Sharing the kinetic energy among the terms of the potential −4/r + 4r + r⁶

In the continuum in three dimensions, H = −∇² + V(r) (ħ = 1, mass ½), with V(r) = −4/r + 4r + r⁶. Bound the lowest level E for ℓ = 0, ℓ = 2 and ℓ = 4 by splitting H into three one-term problems. Errors, in brackets, are relative to the kinetic energy.

Bounds are rounded outwards (lower ones down, upper ones up), and the scaled levels ε are rounded down. Errors come from the printed numbers.

Give each term a share x of T = −∇². The lowest level of a sum is at least the sum of the lowest levels, which by scaling are 16ε/x for −4/r, 4^(2/3) x^(1/3) ε for 4r and x^(3/4) ε for r⁶. Each ε is the level for coefficients of unit size. It depends on λ, where the centrifugal term is (λ² − ¼)/r². For −1/r, ε = −1/(1 + 2λ)². Validated node counts bound ε from below in the other cases. The best shares make ⟨T⟩ equal in the pieces' own ground states. Next, λ²/r² can have its own shares y, so that a piece's kinetic part is proportional to x(−d²/dr² − 1/(4r²)) + yλ²/r², and its own λ is λ√(y/x). The best y make the pieces agree on ⟨1/r²⟩ too. Moments are uncertified, as is a piece's slack, which is its energy in the true state minus its lowest level. Errors are measured from the middle of the true level's interval.

For ℓ = 0, λ = 0.5, and the true level has −1.0732 < E < −1.0731, ⟨T⟩ ≈ 7.01 and ⟨1/r²⟩ ≈ 12.6. With ε = −0.25, 2.3381 and 4.33859, equal shares give −12.000 + 4.085 + 1.903, or E ≥ −6.02 (71%), and ⟨T⟩ ≈ 36.0, 4.09 and 4.28. Shares 0.7789, 0.162 and 0.0591 give −5.135 + 3.212 + 0.520, or E ≥ −1.41 (4.8%), with ⟨T⟩ ≈ 6.59, 6.61 and 6.60, and ⟨1/r²⟩ ≈ 13.2, 9.54 and 7.50. With both kinds of share:
term | x | y | own λ | ε | level | ⟨1/r²⟩ | share of slack
−4/r | 0.66 | 0.8836 | 0.57853 | −0.21492 | −5.210 | 12.7 | 43%
4r | 0.22 | 0.0908 | 0.32122 | 2.13262 | 3.244 | 12.7 | 11%
r⁶ | 0.12 | 0.0256 | 0.23094 | 3.37756 | 0.689 | 12.7 | 46%
This sums to E ≥ −1.28 (3.0%), so y removes 39% of the error. The radial function exp(−½r/b) has ⟨H⟩ ≈ 0.25/b² − 2/b + 12b + 20160b⁶. At b = 0.172 that is 8.451 − 11.628 + 2.064 + 0.522, so E ≤ −0.59 (6.9%). The radial function exp(−½(r/b)^1.3) has ⟨H⟩ ≈ 0.588991/b² − 3.03065/b + 7.33576b + 532.097b⁶. At b = 0.286 that is 7.2007 − 10.5967 + 2.0980 + 0.2912, so E ≤ −1.006 (0.96%).

For ℓ = 2, λ = 2.5, and the true level has 13.4604 < E < 13.4605, ⟨T⟩ ≈ 11.3 and ⟨1/r²⟩ ≈ 1.26. With ε = −1/36, 4.24818 and 13.3541, equal shares give −1.33 + 7.42 + 5.86, or E ≥ 11.9 (14%), and ⟨T⟩ ≈ 4.00, 7.42 and 13.2. Shares 0.199, 0.178 and 0.623 give −2.233 + 6.022 + 9.364, or E ≥ 13.15 (2.7%), with ⟨T⟩ ≈ 11.2, 11.3 and 11.3, and ⟨1/r²⟩ ≈ 1.50, 1.34 and 1.18. With both kinds of share:
term | x | y | own λ | ε | level | ⟨1/r²⟩
−4/r | 0.053 | 0.25 | 5.4297 | −0.0071102 | −2.1465 | 1.26
4r | 0.13 | 0.199 | 3.0931 | 4.73252 | 6.0411 | 1.26
r⁶ | 0.817 | 0.551 | 2.0531 | 11.0826 | 9.5238 | 1.26
This sums to E ≥ 13.418 (0.38%), so y removes 86% of the error. The radial function r² exp(−½(r/b)^2.3) has ⟨H⟩ ≈ 4.76036/b² − 2.76382/b + 6.23217b + 32.189b⁶. At b = 0.648 that is 11.3368 − 4.2652 + 4.0384 + 2.3832, so E ≤ 13.494 (0.30%).

For ℓ = 4, λ = 4.5, and the true level has 26.6205 < E < 26.6206, ⟨T⟩ ≈ 19.9 and ⟨1/r²⟩ ≈ 0.772. With ε = −0.01, 5.79442 and 25.0415, equal shares give −0.48 + 10.12 + 10.99, or E ≥ 20.6 (30%), and ⟨T⟩ ≈ 1.44, 10.1 and 24.7. Shares 0.0896, 0.121 and 0.7894 give −1.786 + 7.222 + 20.972, or E ≥ 26.40 (1.1%), with ⟨T⟩ ≈ 19.9, 19.9 and 19.9, and ⟨1/r²⟩ ≈ 0.886, 0.823 and 0.756. With both kinds of share:
term | x | y | own λ | ε | level | ⟨1/r²⟩
−4/r | 0.017 | 0.105 | 11.184 | −0.00183141 | −1.7237 | 0.776
4r | 0.068 | 0.136 | 6.3640 | 7.06757 | 7.2691 | 0.774
r⁶ | 0.915 | 0.759 | 4.0985 | 22.5093 | 21.0585 | 0.773
This sums to E ≥ 26.603 (0.088%), so y removes 92% of the error. The radial function r⁴ exp(−½(r/b)^2.6) has ⟨H⟩ ≈ 10.295365/b² − 2.45759/b + 6.77266b + 38.19145b⁶. At b = 0.719 that is 19.91517 − 3.41807 + 4.86954 + 5.27642, so E ≤ 26.644 (0.12%).